C⁵⁺ beside a point charge of −1 at a separation of 0.6: a lower bound from the local energy, built term by term

An electron moves around two fixed point charges on the z axis: A, of charge 6, at z = −0.3, and B, of charge −1, at z = 0.3. Its distances are a from A and b from B. E is the ground-state energy. In atomic units, without the constant Coulomb energy between A and B,
  H = −∇²/2 + V, with V = 1/b − 6/a.
A large variational calculation gives E ≈ −16.3525 (computed), and the continuum starts at 0. The task is to prove a lower bound without a basis set.

The configurations are |a − b| ≤ 0.6 ≤ a + b. Let c = (a² + b² − 0.36)/(2ab), the cosine of the angle between the directions to A and B. The lowest state is unique and has no nodes, so it is a function of a and b. With Δ = ∇²,
  |∇a|² = 1, |∇b|² = 1, ∇a·∇b = c, Δa = 2/a, Δb = 2/b.

The local energy of φ = exp(−S) is
  W = Hφ/φ = V + ΔS/2 − |∇S|²/2.
For any state ψ of this form, integration by parts gives ⟨ψ|H − W|ψ⟩ = ∫|∇ψ − ψ∇φ/φ|²/2 ≥ 0, so E ≥ inf W (Barta's inequality). Here S must be finite inside the region. It may have cusps, but no kink across a surface, which would add a delta function to W. W is concave in the coefficients of S, so optimizing them is a convex problem with one constraint for each configuration, and only a few constraints are active. Adding a multiple of f to S changes W at the rate Δf/2 − ∇S·∇f. It can raise the best bound by at most its coefficient times the sum of these rates, weighted by the active constraints' Lagrange multipliers. Limits are for ε → 0⁺. Where W diverges, the constraint is that its leading coefficient is not negative, and the rates are those of that coefficient. The rates use the printed coefficients. Multipliers and optimized values are only computed. The multipliers add up to 1, apart from those where W diverges, and negligible ones are left out. “Proved” means that W ≥ the bound, with its denominators cleared, was verified rigorously for all configurations by Bernstein subdivision. Proved bounds are rounded down, and the gaps and their percentages come from the bounds and E as printed.

Start with S = αa + βb, for which
  W = (α − 6)/a + (β + 1)/b − α²/2 − β²/2 − αβc.
With β = −0.15 and α = 6.01, E ≥ −17.24 is proved, which leaves a gap of 0.89 to the computed E.
At the optimum, the active constraints are:
  (1) a = 1/ε + 0.6, b = 1/ε (far away, on the axis, on the side of B): W → −α²/2 − αβ − β²/2, multiplier 0.58
  (2) a = 0.07, b = 0.53 (between A and B, on the side of A): W = −α²/2 + αβ − β²/2 + 100α/7 + 100β/53 − 31100/371, multiplier 0.42
Constraint (2) lies on a = 0.3 + 0.5ℓ, b = 0.3 − 0.5ℓ for some ℓ, where
  W = −(α − β)²/2 + 10(α − 6)/(3 + 5ℓ) + 10(β + 1)/(3 − 5ℓ).

Each new term comes from a scan of simple ones, with constants sized from the variational wave function. Every candidate in turn is added, with all the coefficients roughly optimized, and one is picked by how much of the gap it closes, with a penalty for a long Δf. The other candidates shown are sampled afterwards, favouring those that gain, but leaving out any that beat it or nearly tie. Pairs of the candidates shown are tried too, though some may be skipped. A pair is kept only if it looks clearly better than those tried that include the term picked and have no tiny coefficient. The search also tries dropping a term that it added earlier, or changing any constant in it. These tries are reported only when they are adopted.

Round 1. About 50 candidates are tried for a term γf, including these:
  f = (a − b)⁶, Δf = 12(a − b)⁵/a − 12(a − b)⁵/b + 60(1 − c)(a − b)⁴.
  f = a/(0.5 + b), Δf = 2/(a(0.5 + b)) − 2a/(b(0.5 + b)²) − 2c/(0.5 + b)² + 2a/(0.5 + b)³.
  f = (a − b)⁵, Δf = 10(a − b)⁴/a − 10(a − b)⁴/b + 40(1 − c)(a − b)³.
  f = ln(0.2 + b²), Δf = 6/(0.2 + b²) − 4b²/(0.2 + b²)².
  f = a/(0.2 + b), Δf = 2/(a(0.2 + b)) − 2a/(b(0.2 + b)²) − 2c/(0.2 + b)² + 2a/(0.2 + b)³.
With all the coefficients optimized again:
  f | rates at (1), (2) | weighted sum | best γ | bound
  (a − b)⁶ | 0, 2.7 | 1.1 | 0.041 | −17.16
  a/(0.5 + b) | 0, 8.4 | 3.5 | 0.23 | −16.42
  (a − b)⁵ | 0, −3.9 | −1.6 | −0.035 | −17.15
  ln(0.2 + b²) | 0, 17 | 7.1 | 0.19 | −16.60
  a/(0.2 + b) | 0, 12 | 5.0 | 0.059 | −16.90
Keep a/(0.5 + b), so that S = αa + βb + γa/(0.5 + b).
With γ = 0.23, β = −0.07 and α = 5.8, E ≥ −16.422 is proved, which leaves a gap of 0.070.
At the optimum, the active constraints are:
  (1) a = 0.164, b = 0.622 (on the side of A): multiplier 0.98
  (2) a = 1/ε + 0.6, b = 1/ε (far away, on the axis, on the side of B): W → −α²/2 − αβ − β²/2, multiplier 0.02

Round 2. About 45 candidates are tried for a term δf, including these:
  f = ln(1.6 − a + b), Δf = −2/(a(1.6 − a + b)) + 2/(b(1.6 − a + b)) + 2(c − 1)/(1.6 − a + b)².
  f = ab/(a + b), Δf = −2(9ab − 25a⁴ − 25a³b − 25ab³ − 25b⁴)/(25ab(a + b)³).
  f = (a − b)², Δf = 12 − 4a/b − 4b/a − 4c.
  f = ln(0.9 − a + b), Δf = −2/(a(0.9 − a + b)) + 2/(b(0.9 − a + b)) + 2(c − 1)/(0.9 − a + b)².
With all the coefficients optimized again:
  f | rates at (1), (2) | weighted sum | best δ | bound
  ln(1.6 − a + b) | −0.17, 0 | −0.17 | −0.21 | −16.385
  ab/(a + b) | −0.66, −2.9 | −0.70 | −0.030 | −16.404
  (a − b)² | 1.5, 0 | 1.5 | 0.023 | −16.390
  ln(0.9 − a + b) | −0.40, 0 | −0.39 | −0.095 | −16.384
Keep ln(0.9 − a + b), so that S = αa + βb + γa/(0.5 + b) + δ ln(0.9 − a + b).
With δ = −0.095, γ = 0.226, β = −0.0086 and α = 5.733, E ≥ −16.385 is proved, which leaves a gap of 0.033.
At the optimum, the active constraints are:
  (1) a = 0.142, b = 0.647 (on the side of A): multiplier 0.78
  (2) a = 0.27, b = 0.33 (between A and B, on the side of A): multiplier 0.13
  (3) a = 1/ε + 0.6, b = 1/ε (far away, on the axis, on the side of B): W → −α²/2 − αβ − β²/2, multiplier 0.09

Round 3. Try other constants in the term a/(0.5 + b), written as a/(k + b):
  k = 0.1: −17.058
  k = 0.2: −16.653
  k = 1: −16.378
  k = 3: −16.385
Keep k = 1, so that S = αa + βb + γa/(1 + b) + δ ln(0.9 − a + b).
With δ = −0.13, γ = 0.4, β = 0.0142 and α = 5.664, E ≥ −16.379 is proved, which leaves a gap of 0.027.
At the optimum, the active constraints are:
  (1) a = 0.19, b = 0.79 (on the axis, on the side of A): multiplier 0.65
  (2) a = 0.155, b = 0.445 (between A and B, on the side of A): multiplier 0.35
  (3) a = ε, b = 0.6 + ε (at A): εW → α + 5γ/8 − 2δ/3 − 6, multiplier 0.33
Constraint (1) lies on a = b − 0.6, where
  W = (3β + 2δ + 3)/(3b) + 5γ/((1 + b)(5b − 3)) − γ(5b − 3)/(5b(1 + b)²) − γ/(1 + b)² + γ(5b − 3)/(5(1 + b)³) + 5(3α − 2δ − 18)/(3(5b − 3)) − (α + β + γ/(1 + b) − 0.2γ(5b − 3)/(1 + b)²)²/2.

Round 4. About 40 candidates are tried for a term ηf, including these:
  f = ln(0.3 + a + b), Δf = 2/(a(0.3 + a + b)) + 2/(b(0.3 + a + b)) − 2(1 + c)/(0.3 + a + b)².
  f = ab, Δf = 2a/b + 2b/a + 2c. It makes ε²W → −2η² at a = 1/ε + 0.6, b = 1/ε, so η = 0.
  f = a/(0.2 + b).
  f = b/(1 + a), Δf = 2/(b(1 + a)) − 2b/(a(1 + a)²) − 2c/(1 + a)² + 2b/(1 + a)³.
The rates are left out, because not all their weighted sums are reliable.
With all the coefficients optimized again:
  f | best η | bound
  ln(0.3 + a + b) | 0.040 | −16.3652
  a/(0.2 + b) | 0.029 | −16.3748
  b/(1 + a) | 0.014 | −16.3752
Keep ln(0.3 + a + b), so that S = αa + βb + γa/(1 + b) + δ ln(0.9 − a + b) + η ln(0.3 + a + b).
With η = 0.04, δ = −0.23, γ = 0.188, β = 0.0363 and α = 5.6848, E ≥ −16.3655 is proved, which leaves a gap of 0.013.
At the optimum, the active constraints are:
  (1) a = 0.15, b = 0.75 (on the axis, on the side of A): multiplier 0.52
  (2) a = 0.182, b = 0.472 (on the side of A): multiplier 0.44
  (3) a = 1/ε + 0.6, b = 1/ε (far away, on the axis, on the side of B): W → −α²/2 − αβ − β²/2, multiplier 0.04
  (4) a = ε, b = 0.6 + ε (at A): εW → α + 5γ/8 − 2δ/3 + 10η/9 − 6, multiplier 0.082

Round 5. About 40 candidates are tried for a term ζf, including these:
  f = (a − b)²/(0.5 + (a − b)²), Δf = 4(9 − 129a² + 258ab − 129b² + 50a⁴ − 200a³b + 300a²b² − 200ab³ + 50b⁴)/(25ab(1 + 2a² − 4ab + 2b²)³).
  f = ln(0.3 + a²), Δf = 6/(0.3 + a²) − 4a²/(0.3 + a²)².
  f = (a − b)².
  f = 1/(a² + b²), Δf = −12/(a² + b²)² + 8a²/(a² + b²)³ + 8b²/(a² + b²)³ + 16abc/(a² + b²)³.
With all the coefficients optimized again:
  f | rates at (1), (2), (3), (4) | weighted sum | best ζ | bound
  (a − b)²/(0.5 + (a − b)²) | −4.3, 7.6, 0, −0.81 | 1.0 | 0.0056 | −16.3605
  ln(0.3 + a²) | 3.4, 1.7, 0, 0 | 2.5 | 0.0011 | −16.3638
  (a − b)² | −6.4, 7.0, 0, −1.2 | −0.35 | −0.021 | −16.3593
  1/(a² + b²) | 30, −76, 0, 0 | −18 | −0.000069 | −16.3647
Keep (a − b)², so that S = αa + βb + γa/(1 + b) + δ ln(0.9 − a + b) + η ln(0.3 + a + b) + ζ(a − b)².
With ζ = −0.02, η = 0.037, δ = −0.307, γ = 0.198, β = 0.1134 and α = 5.6066, E ≥ −16.3596 is proved, which leaves a gap of 0.0071.

In all, S = 5.6066a + 0.1134b + 0.198a/(1 + b) − 0.307 ln(0.9 − a + b) + 0.037 ln(0.3 + a + b) − 0.02(a − b)²
gives E ≥ −16.3596. The gap is 0.80% of the first one, and 0.043% of the binding energy. Optimized, all the terms give −16.3593, and leaving out one that was added earlier would give:
  without a/(1 + b): −16.376
  without ln(0.9 − a + b): −16.385
  without ln(0.3 + a + b): −16.3696